The ground-state spin of Cu₁₀Cr₆ as a ring of 4 linked cubanes

Sites 1, 4, 7, 9, 12, 15 are Cr³⁺ (s = 3/2); sites 2, 3, 5, 6, 8, 10, 11, 13, 14, 16 are Cu²⁺ (s = 1/2). H = Σ J Sᵢ·Sⱼ over 28 bonds (model values, cm⁻¹):
J = 100 on 2–3, 5–6, 6–8, 10–11, 13–14, 14–16
J = 20 on 1–2, 1–3, 2–4, 3–4, 5–7, 5–8, 6–7, 7–8, 9–10, 9–11, 10–12, 11–12, 13–15, 13–16, 14–15, 15–16
J = −10 on 1–16, 4–5, 8–9, 12–13
J = 6 on 1–4, 9–12
Without diagonalizing, which total spin from 0 to 14 has the least energy E(S)? M is the total Sᶻ.

Bounds are rounded outwards (lower ones down, upper ones up). Differences and the percentage come from the printed bounds.

Lieb–Mattis fails on the loop 1–2–3–1, with its 3 antiferromagnetic bonds. A best collinear state turns 2, 4, 5, 8, 9, 10, 14, 15 down and frustrates 1–3, 2–4, 5–8, 6–7, 9–10, 11–12, 13–16, 14–15, for an energy −427 + 2×100 = −227 and |M| = 0. A matrix-product state certifies E(0) ≤ −445.17. Any sector with a lower bound above that is out.

Split H − 40M into solvable pieces, whose minima add up to a lower bound. S(A) sums the spins on the sites A, and a ⊗ b → c gives the sizes of two spins and of their sum. M′ is a piece's own M:
  −(22/3) S₁·S₄ is least at 3/2 ⊗ 3/2 → 3: (22/3)×(−9/4) = −33/2; likewise S₉·S₁₂
  −10 S₁·S₁₆ is least at 3/2 ⊗ 1/2 → 2: 10×(−3/4) = −15/2; likewise S₄·S₅, S₈·S₉ and S₁₂·S₁₃
  (220/3) S₂·S₃ is least at 1/2 ⊗ 1/2 → 0: (220/3)×(−3/4) = −55; likewise S₁₀·S₁₁
  80 S₆·S(5,8) is least at 1/2 ⊗ 1 → 1/2: 80×(−1) = −80; likewise S₁₄·S(13,16)
  (10/3) S(1,2,3)² is least at spin 1/2: (10/3)×(3/4) = 5/2; likewise S(2,3,4)², S(9,10,11)² and S(10,11,12)²
  (20/3) S(1,2,3,4)² − 40M′ is least at spin 2: (20/3)×6 − 40×2 = −40; likewise S(9,10,11,12)²
  10 S(5,6,7,8)² − 40M′ is least at spin 1: 10×2 − 40×1 = −20; likewise S(13,14,15,16)²
Bonds in several pieces get their full J: 40/3 + 20/3 = 20 on 1–2; 40/3 − 22/3 = 6 on 1–4; 220/3 + 40/3 + 2×20/3 = 100 on 2–3; 80 + 20 = 100 on 5–6 (and bonds equivalent by symmetry). The pieces' fields total 40 on every site. Subtract the squares' s(s+1) terms, 310. The sum is −2×33/2 − 4×15/2 − 2×55 − 2×80 + 4×5/2 − 2×40 − 2×20 − 310 = −753, so at M = S, E(S) ≥ −753 + 40S. That reaches −445.17 at S ≈ 7.70, and excludes S ≥ 8.

A moment bound minimizes ⟨H⟩ requiring only ⟨O†O⟩ ≥ 0 for spin polynomials O of a given degree (at degree 3, scalars and vectors on connected sites), and that S² acts as S(S+1) in the moments used. Optimality adds two facts about a sector's lowest state: ⟨[H, Sᵢ·Sⱼ×Sₖ]⟩ = 0, and ⟨[O, [H, O]]⟩ ≥ 0 for O = Σ c Sᵢ·Sⱼ. Certified bounds on E(S) (costs are for S = 0), with a dash where one wasn't run:
S | multiplets | degree 1 (30 moments, <0.1 s) ≥ | degree 2 (1041, 2 s) ≥ | + optimality (1041, 3 s) ≥ | + degree 3 (2596, 11 s) ≥ | trial ≤
0 | 23,656 | −599.17 | −446.19 | −445.80 | −445.25 | −445.17
1 | 64,965 | −597.54 | −445.66 | −445.07 | −444.34 | −444.13
2 | 90,635 | −594.25 | −443.89 | – | – | –
3 | 96,910 | −589.26 | −438.96 | – | – | –
4 | 86,514 | −582.50 | −430.63 | – | – | –
5 | 66,407 | −573.84 | −419.24 | – | – | –
6 | 44,265 | −563.09 | −404.80 | – | – | –
7 | 25,620 | −549.97 | −387.18 | – | – | –
The spins not listed are already excluded.

Degree 1 removes none; degree 2 removes S = 2 to 7; optimality removes S = 1. E(0) is enclosed to 0.08 cm⁻¹ (0.018% of 445.17). So the ground state has S = 0, as the collinear state suggests. The lowest level of another spin lies between −444.34 + 445.17 = 0.83 and −444.13 + 445.25 = 1.12 cm⁻¹ higher.

Uncertified, symmetrized ⟨Sᵢ·Sⱼ⟩ at S = 0 in the last relaxation (trial state in brackets), for one bond of each symmetry class: 0.00 (0.00) on 1–2, −3.45 (−3.44) on 1–4, 0.41 (0.41) on 1–16, −0.75 (−0.75) on 2–3, −0.50 (−0.50) on 5–6, −0.84 (−0.84) on 5–7, 0.25 (0.25) on 5–8, 0.47 (0.47) on 6–7.